Quantum Max Cut on a graph with 7 vertices and 14 edges

On 7 qubits, hᵢⱼ = (1 − SWAPᵢⱼ)/2 projects on a singlet. Bound the top eigenvalue λ of Σ hᵢⱼ over the 14 edges 1–2, 1–3, 1–6, 2–3, 2–7, 3–4, 3–5, 3–7, 4–5, 4–6, 4–7, 5–6, 5–7, 6–7.

Bounds are rounded outwards (lower ones down, upper ones up). Percentages come from the printed bounds, and the share of λ that the matching achieves is rounded down.

Any state's score bounds λ from below. A maximum cut, {1,4,5,7} | {2,3,6}, misses 2–3, 4–5, 4–7, 5–7, and scores 10/2 as a product state. Singlets on the matching 2–7, 3–5, 4–6 leave 1/4 on the other edges, and score 3 + 11/4 = 5.75.

From above, a star of d edges has Σh ≤ (d+1)/2, so the positive parts of 2⟨h⟩ − 1 form a fractional matching. Its dual, yᵢ + yⱼ ≥ 1 with y = 1/2 on every vertex, gives λ ≤ (14 + 3.5)/2 = 8.75.

Squares of Hermitian operators are nonnegative, and expand by h² = h and {hᵢⱼ, hᵢₖ} = (hᵢⱼ + hᵢₖ − hⱼₖ)/2. Images are under (4 5).
  (2 − (h₁₂ + h₁₃ + h₁₆))² = 4 − 2(h₁₂ + h₁₃ + h₁₆) − 0.5(h₂₃ + h₂₆ + h₃₆), weight 39
  (4 − 2h₁₂ − h₂₃ − 3h₂₇)² = 16 − 8h₁₂ − 4.5h₂₃ − 10.5h₂₇ − h₁₃ − 3h₁₇ − 1.5h₃₇, weight 8
  (6 − 2(h₁₃ + h₃₇) − h₂₃ − 3(h₃₄ + h₃₅))² = 36 − 11(h₁₃ + h₃₇) − 6h₂₃ − 15(h₃₄ + h₃₅) − (h₁₂ + h₂₇) − 3(h₁₄ + h₁₅ + h₄₇ + h₅₇) − 2h₁₇ − 1.5(h₂₄ + h₂₅) − 4.5h₄₅, weight 6
  (2 − (h₃₄ + h₄₅ + h₄₆ + h₄₇))² = 4 − 1.5(h₃₄ + h₄₅ + h₄₆ + h₄₇) − 0.5(h₃₅ + h₃₆ + h₃₇ + h₅₆ + h₅₇ + h₆₇), weight 21, 2 images
  (4 − 2(h₁₆ + h₄₆ + h₅₆) − h₆₇)² = 16 − 7(h₁₆ + h₄₆ + h₅₆) − 4h₆₇ − 2(h₁₄ + h₁₅ + h₄₅) − (h₁₇ + h₄₇ + h₅₇), weight 32
  (7 − 3(h₂₇ + h₃₇ + h₄₇ + h₅₇) − 2h₆₇)² = 49 − 16.5(h₂₇ + h₃₇ + h₄₇ + h₅₇) − 12h₆₇ − 4.5(h₂₃ + h₂₄ + h₂₅ + h₃₄ + h₃₅ + h₄₅) − 3(h₂₆ + h₃₆ + h₄₆ + h₅₆), weight 13
  (3 − 2(h₁₂ + h₁₃ + h₂₃))² = 9 − 6(h₁₂ + h₁₃ + h₂₃), weight 26
  (3 − 2(h₃₄ + h₃₅ + h₄₅))² = 9 − 6(h₃₄ + h₃₅ + h₄₅), weight 19
The weighted sum is ≥ 0, with constant 39×4 + 8×16 + 6×36 + 2×21×4 + 32×16 + 13×49 + 26×9 + 19×9 = 2222. Dropping non-edges, each coefficient of −h should reach 305:
  1–2: 39×2 + 8×8 + 6×1 + 26×6 = 304, short by 1
  1–3: 39×2 + 8×1 + 6×11 + 26×6 = 308
  1–6: 39×2 + 32×7 = 302, short by 3
  2–3: 39×0.5 + 8×4.5 + 6×6 + 13×4.5 + 26×6 = 306
  2–7: 8×10.5 + 6×1 + 13×16.5 = 304.5, short by 0.5
  3–4, 3–5: 6×15 + 21×1.5 + 21×0.5 + 13×4.5 + 19×6 = 304.5, short by 0.5 each
  3–7: 8×1.5 + 6×11 + 2×21×0.5 + 13×16.5 = 313.5
  4–5: 6×4.5 + 2×21×1.5 + 32×2 + 13×4.5 + 19×6 = 326.5
  4–6, 5–6: 21×1.5 + 21×0.5 + 32×7 + 13×3 = 305
  4–7, 5–7: 6×3 + 21×1.5 + 21×0.5 + 32×1 + 13×16.5 = 306.5
  6–7: 2×21×0.5 + 32×4 + 13×12 = 305
Since h ≤ 1, λ ≤ (2222 + 5.5)/305 < 7.3033.

Diagonalization certifies 6.74864 ≤ λ ≤ 6.74865. Measured from the lower end, the stars are 30% off and these squares 8.2%. At level k of a hierarchy, a semidefinite program finds the best sum of squares of degree-k polynomials in Paulis or swaps:
  Pauli level 1 (16 moments): λ ≤ 8.6079, 28% off
  swap level 1 (81 moments): λ ≤ 6.8747, 1.9% off
  Pauli level 2 (81 moments): λ ≤ 6.8222, 1.1% off
  swap level 2 (141 moments, 0.5 s): λ ≤ 6.74865, <0.001% off

Uncertified ⟨h⟩ at swap level 1 (in brackets, the top eigenstate), for one edge of each symmetry class: 0.57 (0.40) on 1–2, 0.55 (0.60) on 1–3, 0.69 (0.73) on 1–6, 0.28 (0.34) on 2–3, 0.79 (0.86) on 2–7, 0.62 (0.65) on 3–4, 0.24 (0.22) on 3–7, 0.21 (0.00) on 4–5, 0.55 (0.56) on 4–6, 0.42 (0.40) on 4–7, 0.37 (0.37) on 6–7. The relaxation puts 7.750 on the 21 pairs within {1…7}, where a total spin ≥ 1/2 allows (7 − 1)(7 + 3)/8 = 7.5. That constraint alone gives 6.7870, closing 70% of the gap.

Total spin 7/2 scores 0. For each lower total spin S, the top eigenvalue, and its bound from swap level 1 with ⟨hS²⟩ = S(S+1)⟨h⟩ imposed:
  S = 5/2, irrep [6,1], dimension 7 − 1 = 6: x/2 ≈ 3.321, where x⁴ − 17x³ + 103x² − 263x + 238 = 0; bound 3.321
  S = 3/2, irrep [5,2], dimension 21 − 7 = 14: 5.605; bound 5.616
  S = 1/2, irrep [4,3], dimension 35 − 21 = 14: 6.749; bound 6.783
Only S = 1/2 has a bound reaching λ.

By the printed squares alone, the matching achieves 5.75/7.3033 ≥ 78.7% of λ.